A strict-correlation bound on the ground state of three electrons hopping on 7 sites of a triangular lattice

A finite lattice model has three spin-polarized electrons, at most one per site. Along two unit vectors at 60°, the sites are A (4,0), B (1,1), C (2,1), D (3,1), E (0,2), F (1,2), G (2,2):

        A
   B C D
  E F G

The Coulomb pair energy 120/r is rounded to w = 120, 69, 60, 45, 35 at squared distances r² = 1, 3, 4, 7, 12. An attraction −w to A (−170 on the site itself) gives the rounded site energies v = A −170, B −45, C −69, D −120, E −35, F −45, G −60. With n_i counting the particles on site i, the Hamiltonian is Ĥ = T + Σ v_i n_i + W, where W is the total repulsion and T hops with amplitude −t = −10 along the bonds AD, BC, BE, BF, CD, CF, CG, DG, EF, FG. E₀ is its lowest eigenvalue.

Bounds are rounded outwards (lower ones down, upper ones up). Gaps come from the printed numbers.

The pair energies are
   B   C   D   E   F   G
A 45  69 120  35  45  60
B    120  60 120 120  69
C        120  69 120 120
D             45  69 120
E                120  60
F                    120

Upper bounds. Without hopping, the best configuration (list of occupied sites) is ADE, with repulsion 120 + 35 + 45 = 200 and site energy −325, so E₀ ≤ −125. A trial vector from diagonalizing 35 states gives E₀ ≤ −146.04, with ⟨n⟩ = A 1.00, B 0.21, C 0.12, D 0.66, E 0.67, F 0.11, G 0.22 (rounding makes them total 2.99). Gaps are relative to the 21.04 that hopping gains.

Lower bounds. For any potential u, Ĥ = (T + Σ (v_i + u_i) n_i) + (W − Σ u_i n_i). The first part describes free fermions, and is at least the sum of its lowest filled levels, which are rounded down here. The second is classical, and is at least its minimum over the 35 configurations.
1. Take u = 0. The filled levels sum to −172.01 − 122.47 − 81.75 = −376.23. The classical minimum is 155, at AEG. So E₀ ≥ −221.23 (gap 357%).
2. Take u = −v, which leaves bare hopping. The filled levels sum to −32.10 − 14.68 − 3.01 = −49.79. The classical minimum is 200 − 325 = −125, at ADE. So E₀ ≥ −174.79 (gap 137%).
3. Take the mean field of the trial occupations, Σ_{j≠i} w_ij ⟨n_j⟩, rounded and shifted: u = (14, 83, 134, 86, 0, 112, 96). The filled levels sum to −156.83 − 37.77 − 35.84 = −230.44. The classical minimum is 249 − 281 = −32, at BDF. So E₀ ≥ −262.44 (gap 553%).
4. Maximize over u, which is Kohn–Sham theory with the strictly correlated functional, and round: u = (23, 21.5, 57, 84, 0, 34, 36.5). The filled levels sum to −147.91 − 53.39 − 42.67 = −243.97. The classical minimum is 174 − 81 = 93, at ABG (tied with ACE, ADE, ADF and CDE). So E₀ ≥ −150.97 (gap 23%).

Before u is rounded, mixtures of the free ground states and of the classical minima share one density, A 1.00, B 0.27, C 0.18, D 0.56, E 0.56, F 0.17, G 0.27 (uncertified; rounding makes them total 3.01). The determinant of the filled levels is itself a trial state, with energy at most −142.1. The gap of 4.93 has two sources: the trial vector lies 2.07 above step 4's sum of levels and 2.86 above its classical minimum. Eight of the vector's likeliest configurations are
configuration | repulsion W | Σu | W − Σu above its minimum | probability
ADE | 120 + 35 + 45 = 200 | 107 | 0 | 0.421
AEG | 35 + 60 + 60 = 155 | 59.5 | 2.5 | 0.152
ABD | 45 + 120 + 60 = 225 | 128.5 | 3.5 | 0.144
ACE | 69 + 35 + 69 = 173 | 80 | 0 | 0.092
ADF | 120 + 45 + 69 = 234 | 141 | 0 | 0.087
ABG | 45 + 60 + 69 = 174 | 81 | 0 | 0.056
AFG | 45 + 60 + 120 = 225 | 93.5 | 38.5 | 0.012
ABC | 45 + 69 + 120 = 234 | 101.5 | 39.5 | 0.012

Changing the hopping, with u optimized anew and each gap relative to that hopping's gain:
t | E₀ ≥, with u = 0 | E₀ ≥, best u | E₀ ≤ | gap
2 | −204.9 | −126.114 | −125.941 | 18%
8 | −216.0 | −143.00 | −139.38 | 25%
10 | −221.3 | −150.97 | −146.04 | 23%
20 | −253.6 | −194.42 | −185.30 | 15%
80 | −521.0 | −477.21 | −462.74 | 4.3%
200 | −1109.8 | −1064.97 | −1048.99 | 1.7%